Partition function of an Ising antiferromagnet on an antiprism over an 8-gon

Spins σ = ±1 on sites a to p have H = −ΣJσσ′ over 32 bonds.
J = −1: ab, ac, ao, ap, bc, bd, bp, cd, ce, de, df, ef, eg, fg, fh, gh, gi, hi, hj, ij, ik, jk, jl, kl, km, lm, ln, mn, mo, no, np, op
Bound ln Z at kT = 2.

Bounds are rounded outwards (lower ones down, upper ones up), and the gaps between them come from the printed numbers.

As a trial state, keep only the tree ac, bd, bp, ce, df, eg, fh, gi, hj, ik, jl, km, ln, mo, op. Correlations multiply along it, with t = tanh(1/2) = 0.4621, so the other bonds' J⟨σσ⟩ are: ab via cegikmop, t⁹; ao via cegikm, t⁷; ap via cegikmo, −t⁸; bc via pomkige, −t⁸; cd via egikmopb, t⁹; de via bpomkig, −t⁸; ef via gikmopbd, t⁹; fg via dbpomki, −t⁸; gh via ikmopbdf, t⁹; hi via fdbpomk, −t⁸; ij via kmopbdfh, t⁹; jk via hfdbpom, −t⁸; kl via mopbdfhj, t⁹; lm via jhfdbpo, −t⁸; mn via opbdfhjl, t⁹; no via ljhfdbp, −t⁸; np via ljhfdb, t⁷. Gibbs–Bogoliubov adds (2t⁷ − 8t⁸ + 7t⁹)/T to 16 ln 2 + 15 ln cosh(1/2), so ln Z ≥ 12.891.

If a random tree contains each bond with probability ρ, then H is the mean of tree models with couplings J/ρ, and convexity bounds ln Z from above. With the three trees
ac, ao, ap, bd, ce, de, ef, eg, gh, gi, jk, kl, ln, mo, no
ac, ao, bc, cd, ce, df, eg, hi, hj, ik, jl, lm, mn, no, np
ab, bc, bp, cd, df, ef, fg, fh, hj, ij, jl, km, ln, mn, op
equally likely, ln Z ≤ 16 ln 2 + (19/3) ln cosh(3/2) + (26/3) ln cosh(3/4) ≤ 18.747. Over all 15,586,704 spanning trees, ρ is the effective resistance: about 0.43 on ab, ap, bc, cd, de, ef, fg, gh, hi, ij, jk, kl, lm, mn, no, op; about 0.50 on ac, ao, bd, bp, ce, df, eg, fh, gi, hj, ik, jl, km, ln, mo, np. The unrounded values give 18.390.

Any n sites can hold Σρ ≤ n − 1, and within that limit the best ρ evens out |J|/ρ. The densest part is the whole graph, with Σ|J| = 32 for 15 tree bonds. So ln Z ≤ 16 ln 2 + 15 ln cosh(16/15) ≤ 18.373, whatever the signs.

Splitting Z by the relative signs of some spins merges them into one, which feels the sum of their fields. Each line bounds one branch's ln Z with its own best ρ, after any constant ΣJσσ′/T among the merged spins.
a = b: field −2c − d − o − 2p; −1/2 + 15 ln 2 + 14 ln cosh(31/28) ≤ 17.1445
a = −b: field d − o; 1/2 + 15 ln 2 + 14 ln cosh(27/28) ≤ 16.5932
a = b = c: field −2d − e − o − 2p; −3/2 + 14 ln 2 + 13 ln cosh(29/26) ≤ 15.0199
a = b = −c: field e − o − 2p; 1/2 + 14 ln 2 + 12 ln cosh(25/24) + ln cosh(1) ≤ 16.2283
a = −b = c: field −e − o; 1/2 + 14 ln 2 + 13 ln cosh(25/26) ≤ 15.4666
a = −b = −c: field 2d + e − o; 1/2 + 14 ln 2 + 12 ln cosh(25/24) + ln cosh(1) ≤ 16.2283
a = b = c = d: field −2e − f − o − 2p; −5/2 + 13 ln 2 + 12 ln cosh(9/8) ≤ 12.896
a = b = c = −d: field f − o − 2p; −1/2 + 13 ln 2 + 11 ln cosh(23/22) + ln cosh(1) ≤ 14.102
a = b = −c = d: field −f − o − 2p; 1/2 + 13 ln 2 + 11 ln cosh(23/22) + ln cosh(1) ≤ 15.102
a = b = −c = −d: field 2e + f − o − 2p; 1/2 + 13 ln 2 + 12 ln cosh(9/8) ≤ 15.896
a = −b = c = d: field −2e − f − o; 1/2 + 13 ln 2 + 11 ln cosh(23/22) + ln cosh(1) ≤ 15.102
a = −b = c = −d: field f − o; 1/2 + 13 ln 2 + 12 ln cosh(23/24) ≤ 14.340
a = −b = −c = d: field −f − o; 3/2 + 13 ln 2 + 12 ln cosh(23/24) ≤ 15.340
a = −b = −c = −d: field 2e + f − o; −1/2 + 13 ln 2 + 11 ln cosh(23/22) + ln cosh(1) ≤ 14.102
The table sums Z over these branches and those of further splits, giving each its own retuned tree for the lower bound. The spins are picked greedily for the upper bound, in an untimed search. Gaps are relative to ln Z − 16 ln 2, which by enumeration is 2.665.
spins merged | ln Z ≥ | ln Z ≤ | gap | time
ab | 12.977 | 17.600 | 173% | 0.2 s
abc | 13.042 | 17.246 | 158% | 0.3 s
abcd | 13.107 | 17.018 | 147% | 0.8 s
abcde | 13.156 | 16.736 | 134% | 1 s
abcdef | 13.218 | 16.477 | 122% | 2 s
abcdefg | 13.283 | 16.209 | 110% | 4 s
abcdefgh | 13.343 | 15.945 | 98% | 6 s

Of 16 rings of 3 bonds, all are frustrated; of 16 rings of 4 bonds, none is frustrated. Enumeration gives the levels −16 (×4), −12 (×896), −8 (×7704), −4 (×17200), … and ln Z = 13.755. Bethe's choice ρ = 1 gives 14.934. At other temperatures, without branching, ln Z is bounded as follows.
T | tree ≥ | exact | reweighted ≤
8 | 11.20 | 11.31 | 11.62
4 | 11.55 | 11.89 | 13.13
1 | 17.74 | 19.14 | 32.91
1/2 | 33.39 | 33.46 | 64.70